Weighted clusters for the spin-1/2 Heisenberg model in a field on a bond-depleted diamond lattice, J = (1, 1, 1), h = 0.8

Spins 1/2 sit on an infinite diamond lattice with 1/16 of its bonds removed. Its 3D cell has eight sites (A1 to A6, B1, B2), and B1(0,−1,1) is B1 shifted by (0,−1,1) cells. Each cell's 15 bonds form three symmetry classes:
class 1, J₁ = 1: A1–A2, A1–A3, A2–A6, A3–A4, A4–A5, A5–A6 (making hexagons)
class 2, J₂ = 1: A1–B1(0,−1,1), A2–B2, A3–B2(−1,0,−1), A4–B1, A5–B2(0,1,−1), A6–B1(1,0,1) (making three-arm stars)
class 3, J₃ = 1: A1–A5(0,−1,0), A2–A4(0,0,1), A3–A6(−1,0,0) (making dimers)
H = Σ J Sᵢ·Sⱼ − h Σ Sᶻᵢ counts each bond once, with h = 0.8 and ħ = 1. Bound the ground-state energy per site, e.

Bounds are rounded outwards (lower ones down, upper ones up), and the levels in the term-by-term sum down. Unless stated otherwise, gaps and percentages come from the printed numbers.

Let c₁, c₂, c₃ be the means of ⟨S·S⟩ over each class and m(A), m(B) those of ⟨Sᶻ⟩ over each letter's sites. Then e = 0.75 c₁ + 0.75 c₂ + 0.375 c₃ − 0.6 m(A) − 0.2 m(B). Let each bond take the field 0.2 |J| from an A site and (4/15)|J| from a B site. One bond splits by its total Sᶻ, with levels −0.75, 0.25, 0.05, 0.45 in classes 1 and 3; −0.25 ± √(0.5² + (1/30)²), 1/60, 29/60 in class 2. Term by term, e ≥ −(9/8) × 0.75 − (3/4) × 0.7512 > −1.4072.

Any state bounds e from above. These repeat a unit along the given cell vectors, perhaps with commuting or disjoint gates on top, so that interval arithmetic can evaluate them on the infinite lattice.
optimized unit | repeated by | e ≤
eight unentangled spins | (1,0,0) (0,1,0) (0,0,1) | −0.5130
eight spins with 15 commuting gates exp(−iθSᶻSᶻ), one a bond, in local axes | (1,0,0) (0,1,0) (0,0,1) | −0.6392
one 16-site cluster | (1,1,0) (1,0,1) (0,1,1) | −0.6037
one 16-site cluster joined by two 4-site, two 3-site and one 2-site gate | (1,0,0) (0,1,1) (0,1,−1) | −0.6477

For Anderson's cluster bound, spread one cell's total couplings, 6 for c₁, 6 for c₂, 3 for c₃, −4.8 for m(A) and −1.6 for m(B), over the matching terms in a cluster, to make an operator W. Averaged over its symmetry copies, ⟨W⟩ = 8e in the ground state, so e ≥ λ/8 for its lowest eigenvalue λ. The weights can be tuned, and other terms added with weights that cancel over equivalent places, since neither changes that average. These are five of 38 clusters tried with tuned weights, each the best trade-off of bound and simplicity in its size range, except IV, picked as a weaker contrast:
I, A1 with its four neighbours and two further sites: A1, A5(0,−1,0), B1(0,−1,1), A2, A3, A4(0,−1,1), A6(−1,−1,0)
II, A1 with its four neighbours and four further sites: A1, A5(0,−1,0), B1(0,−1,1), A2, A3, A4(0,−1,1), A6(−1,−1,0), B2, B2(−1,0,−1)
III, A1 with its four neighbours and seven further sites: A1, A5(0,−1,0), B1(0,−1,1), B2(0,0,−1), A2, A3, A4(0,−1,0), A6(0,−1,0), A4(0,−1,1), A6(−1,−1,0), B2, B2(−1,0,−1)
IV, a decagon with two of its 18 neighbours: A1, A2, B2, A3(1,0,1), A1(1,0,1), A5(1,−1,1), A4(1,−1,1), B1(1,−1,1), A6(0,−1,0), A5(0,−1,0), A1(1,0,0), A5(0,−1,1)
V, a class-2 bond with its five neighbours and seven further sites: A1, B1(0,−1,1), A5(0,−1,0), B2(0,0,−1), A2, A3, A4(0,−1,1), A6(−1,−1,0), A2(0,−1,0), A3(0,−1,0), A4(0,−1,0), A6(0,−1,0), B2, B2(−1,0,−1)

The table has certified lower bounds on e, with the number of free weights in brackets. The gap is from a row's best bound to the best trial state's energy, relative to that energy's magnitude, 0.6477.
cluster | sites | bonds by class | equal weights | tuned weights | added pair terms | added three-site terms | gap | seconds
I | 7 | 2+3+1 | −0.8735 | −0.7392 (4) | −0.7383 (8) | −0.7381 (13) | 14% | 0.5
II | 9 | 2+5+1 | −0.8488 | −0.7325 (6) | −0.7241 (16) | −0.7179 (42) | 11% | 2
III | 12 | 4+6+1 | −0.8709 | −0.7157 (10) | −0.7018 (36) | −0.6960 (139) | 7.5% | 41
IV | 12 | 4+6+2 | −0.8492 | −0.8305 (3) | −0.8244 (13) | −0.8205 (50) | 27% | 6
V | 14 | 6+6+3 | −0.8317 | −0.7139 (13) | −0.6957 (57) | not run | 7.4% | 50
On V, tuned weights close 64% of the gap from −0.8317 and added pair terms 9.9%. The 9 sites of II beat the 12 of IV by 0.1026.

Number the sites of III from 1 to 12. Each row's terms share its weight evenly.
for | terms | equal weight | mean in a ground state of that W | tuned weight
c₁ | 1–5, 1–6 | 3 | −0.261 | 4.04
c₁ | 2–7, 2–8 | 3 | −0.347 | 1.96
c₂ | 1–3 | 1 | −0.198 | 2.91
c₂ | 2–4 | 1 | −0.271 | 1.1
c₂ | 3–9, 3–10 | 2 | −0.471 | 1.44
c₂ | 5–11, 6–12 | 2 | −0.648 | 0.55
c₃ | 1–2 | 3 | −0.451 | 3
m(A) | 1 | −0.6 | 0.278 | −2.31
m(A) | 2 | −0.6 | −0.265 | −1.19
m(A) | 5, 6 | −1.2 | −0.142 | −0.75
m(A) | 7, 8 | −1.2 | 0.443 | −0.23
m(A) | 9, 10 | −1.2 | 0.396 | −0.32
m(B) | 3 | −0.4 | −0.276 | −1.28
m(B) | 4 | −0.4 | 0.473 | −0.23
m(B) | 11, 12 | −0.8 | 0.198 | −0.09
Equal weights let m(A) be −0.265 on site 2 but 0.443 on the equivalent site 7. Tuning gives these two terms the weights −1.2 and −0.12, and both means become 0.062 in a mixture of the tuned W's lowest states. For total Sᶻ = −1, 0, 1, 2, 3, W's lowest levels are −5.6958, −5.7218, −5.7254, −5.6952, −5.4770, and no other sector goes below the least of them. With these rounded weights, interval Cholesky factorization proves W ≥ −5.7255, so e ≥ −0.7157.

That optimum still tells apart operators that the lattice makes equivalent. Added terms equalize the sets (a), (b) and (c) in turn, each the best of up to four tried, using seven of the 26 further free weights.
set | added terms | mean just before its turn | weight
(a) | SˣSˣ + SʸSʸ on 1–11, 1–12 | 0.162 | −1.88
(a) | SˣSˣ + SʸSʸ on 3–5, 3–6 | 0.184 | 0.74
(a) | SˣSˣ + SʸSʸ on 4–7, 4–8 | 0.250 | 0.81
(a) | SˣSˣ + SʸSʸ on 9–11, 10–12 | 0.245 | 0.33
(b) | Sᶻ₁Sᶻ₁₁, Sᶻ₁Sᶻ₁₂ | 0.022 | −1.46
(b) | Sᶻ₃Sᶻ₅, Sᶻ₃Sᶻ₆ | 0.050 | 0.96
(b) | Sᶻ₄Sᶻ₇, Sᶻ₄Sᶻ₈ | 0.078 | 0.5
(b) | Sᶻ₉Sᶻ₁₁, Sᶻ₁₀Sᶻ₁₂ | 0.036 | 0
(c) | SˣSˣ + SʸSʸ on 1–9, 1–10 | 0.163 | −0.37
(c) | SˣSˣ + SʸSʸ on 9–10 | 0.236 | 0.37
The 15 earlier weights are now 3.83, 2.17, 3.05, 1.26, 1.47, 0.22, 3, −2.12, −1.28, −0.76, −0.29, −0.35, −1.29, −0.23, −0.08. With this rounding, W ≥ −5.6370, so e ≥ −0.7047, a gain of 0.011. With unrounded weights, the three steps bring 51%, 38% and 11% of the gain. The table's −0.7018 comes from a separate certificate, with all 36 free weights tuned to seven decimals.

The best lower bound is the table's entry for V with added pair terms, whose certificate isn't printed. So −0.6957 ≤ e ≤ −0.6477, which is 0.1347 to 0.1827 below the unentangled state's −0.5130. Diagonalizing 16 sites with periods (1,0,0) (0,1,1) (0,1,−1) gives an uncertified −0.6836.
uncertified mean | optimum of cluster V | best trial state | difference × coefficient in e
c₁ | −0.3372 | −0.2979 | 0.0295
c₂ | −0.3618 | −0.3246 | 0.0279
c₃ | −0.3152 | −0.3101 | 0.0019
m(A) | 0.0559 | 0.0686 | −0.0076
m(B) | 0.0980 | 0.1170 | −0.0038
The last column adds up to 0.0479, which differs from cluster V's gap of 0.0480 owing to rounding.

Retuning cluster III, without added terms, at other values of h gives these bounds, beside some of its uncertified means:
h | e ≥ | m(A) | m(B)
0.2 | −0.6874 | 0.01 | 0.03
0.4 | −0.6929 | 0.03 | 0.06
0.6 | −0.7022 | 0.05 | 0.09
1 | −0.7324 | 0.07 | 0.15
1.2 | −0.7532 | 0.09 | 0.18
1.6 | −0.8089 | 0.13 | 0.25
Used as a trial state at another h, the original ground state has energy e + (−0.75 m(A) − 0.25 m(B))(h − 0.8), which can't be below that row's bound. Since e ≤ −0.6477, h = 1.6 gives 0.75 m(A) + 0.25 m(B) ≤ (−0.8089 + 0.6477)/(−0.8) ≤ 0.202 and h = 0.2 gives 0.75 m(A) + 0.25 m(B) ≥ (−0.6874 + 0.6477)/0.6 ≥ −0.067.